The saturation field of the two-orbital Kanamori model on the CdSO₄ net

Spin-½ electrons move on an infinite three-dimensional lattice with sites A and B in each cell. Each site i also has a second orbital, labelled i′. Each cell's bonds, with the far end's cell offset in brackets, are of two types:
  α: A–B, B–A(0,0,1)
  β: A–A(1,0,0), B–B(0,1,0)
Each site has four bonds.

  H = Σ_bonds [−t T_ij − t′ T_i′j′] + Σ_sites [(U/2) q_i² + (U₂/2) q_i′² + ε′ q_i′ + U′ q_i q_i′ − J_H(2 S_i·S_i′ + (1/2) q_i q_i′ − P_ii′)],

with T_ij = Σ_σ (c†_iσ c_jσ + h.c.), q_i = n_i − 1, S_i the spin at i and P_ij = c†_i↑ c†_i↓ c_j↓ c_j↑ + h.c. Here t = 1, t′ = 1, U = 2, U₂ = 2, ε′ = 2, U′ = 1 and J_H = 0.5. There are n = 2 electrons per site, or 4 per cell. A field adds −ω times the total Sᶻ. What is the least ω = ω_c at which the state with all spins up is a ground state?

Bounds are rounded outwards (lower ones down, upper ones up), and Lanczos's values of Δ up. Percentages come from the printed bounds.

A lower bound on ω_c. The polarized state cannot hop, and is an eigenstate of H with energy −0.25 per site. If one flipped spin changes H by Δ, a dilute gas of them wins for ω < −Δ. Apply S⁻_A + S⁻_A′ − S⁻_B − S⁻_B′, summed over the cells R with phase exp(ik·R) at k = (π, π, 0). Lanczos's recursion from this state has the diagonal elements 0, 2.5, 2.5, 2.5, 2.5 and squared couplings 16, 12, 16, 52/3. Two vectors give Δ = 1.25 − √(1.5625 + 16) ≤ −2.9407, and further ones −3.7241, −4.1616 and −4.5053.
A larger basis has every configuration, up to translation, that H reaches in a few steps from a flip within one site. With 136 of them, the lowest Δ is about −3.573 at k = (0, 0, π/2), −2.928 at (0, 0, π), −4.258 at (0, π/2, 0), −4.775 at (0, π, 0), −4.657 at (0, π, π/2), −5.123 at (π, π, 0) and −4.952 at (π, π, π/2). At k = (π, π, 0) the proved bounds are:
steps | configurations | ω_c is at least
1 | 40 | 4.0558
2 | 136 | 5.1230
3 | 376 | 5.7848
4 | 840 | 6.3342
The flip can also fall apart. A hole at k = (π, π, 0) changes H by at most −4.7500, and a distant down electron at k = (0, 0, 0) by at most −2.7500, so ω_c ≥ 7.5, which is better.

An upper bound. Spread the terms of one cell of H − ωSᶻ − μ Σ (q_i + q_i′) over equivalent places in a cluster operator h, or in several (I, II, …). The whole is then a positive sum of symmetric copies of these, so if all spins up is lowest in each, it is an exact ground state. The table has the least ω for which this was proved, with each type of term's total shared equally and with the shares optimized. In equal sharing, each of several clusters counts once for every symmetric copy that it has per cell. All sites are equivalent. Sites are named by position, so B100 is site B of cell (1,0,0).
row | sites | bonds | equal weights | optimized | excess over 7.5 | seconds
(a) | A000 B000; A000 A100 | 1α; 1β | 8.037 | 8.037 | 7.2% | 0.2
(b) | A000 B000 B010 | 1α 1β | 8.395 | 7.865 | 4.9% | 0.9
(c) | A000 B000 A010 B010 | 2α 1β | 9.565 | 7.780 | 3.7% | 18
(d) | A000 B000 A001 B010 | 2α 1β | 9.705 | 7.779 | 3.7% | 19

Row (a), with sites numbered from 1 as listed, has bonds α 12 in I and β 12 in II. At ω = 8.04 and μ = 0.742, take
  h on I = −2 T_12 − 2 T_1′2′ + 0.5(P_11′ + P_22′)/2 − (S_1·S_1′ + S_2·S_2′)/2 + (q_1² + q_2²)/2 + (q_1′² + q_2′²)/2 + 0.75(q_1 q_1′ + q_2 q_2′)/2 + 1.258(q_1′ + q_2′)/2 − 0.742(q_1 + q_2)/2 − 8.04(Sᶻ_1 + Sᶻ_2)/2 − 8.04(Sᶻ_1′ + Sᶻ_2′)/2.
  h on II = −2 T_12 − 2 T_1′2′ + 0.5(P_11′ + P_22′)/2 − (S_1·S_1′ + S_2·S_2′)/2 + (q_1² + q_2²)/2 + (q_1′² + q_2′²)/2 + 0.75(q_1 q_1′ + q_2 q_2′)/2 + 1.258(q_1′ + q_2′)/2 − 0.742(q_1 + q_2)/2 − 8.04(Sᶻ_1 + Sᶻ_2)/2 − 8.04(Sᶻ_1′ + Sᶻ_2′)/2.
All spins up has −8.29 and −8.29. With Sᶻ lower by ½, 1, 3/2, … the lowest levels exceed that by about 0.006, 0.002, 0.61, 1.20, 4.63, 8.04, 12.07, 16.08 on I; 0.006, 0.002, 0.61, 1.20, 4.63, 8.04, 12.07, 16.08 on II. So ω_c ≤ 8.04. The table's 8.037 has a separate certificate, not shown, with less rounded coefficients.

Row (c) has bonds α 12 34, β 24. At ω = 7.78 and μ = 1, take
  h = −2(T_12 + T_34)/2 − 2(T_1′2′ + T_3′4′)/2 − 2 T_24 − 2 T_2′4′ + 0.06(P_11′ + P_33′)/2 + 0.94(P_22′ + P_44′)/2 + 0.356(S_1·S_1′ + S_3·S_3′)/2 − 2.356(S_2·S_2′ + S_4·S_4′)/2 − 1.5(q_1² + q_3²)/2 + 3.5(q_2² + q_4²)/2 − 1.5(q_1′² + q_3′²)/2 + 3.5(q_2′² + q_4′²)/2 + 0.326(q_1 q_1′ + q_3 q_3′)/2 + 1.174(q_2 q_2′ + q_4 q_4′)/2 − 0.256(q_1′ + q_3′)/2 + 2.256(q_2′ + q_4′)/2 + 0.256(q_1 + q_3)/2 − 2.256(q_2 + q_4)/2 − 6.53(Sᶻ_1 + Sᶻ_3)/2 − 9.03(Sᶻ_2 + Sᶻ_4)/2 − 6.53(Sᶻ_1′ + Sᶻ_3′)/2 − 9.03(Sᶻ_2′ + Sᶻ_4′)/2.
All spins up has −16.06. The levels exceed that by about 0.06, 0.0002, 0.38, 0.67, 1.37, 1.97, 3.75, 5.39, 7.71, 9.90, 12.73, 15.49, 19.31, 22.94, 27.17, 31.12. So ω_c ≤ 7.78.

Row (d) is best, and equal weights reach only 8.037. Result: 7.5 ≤ ω_c ≤ 7.779. So no larger complex can lie more than 0.279 per flip below the best of the trial states. The upper bound comes from row (d), by a separate certificate that is not shown.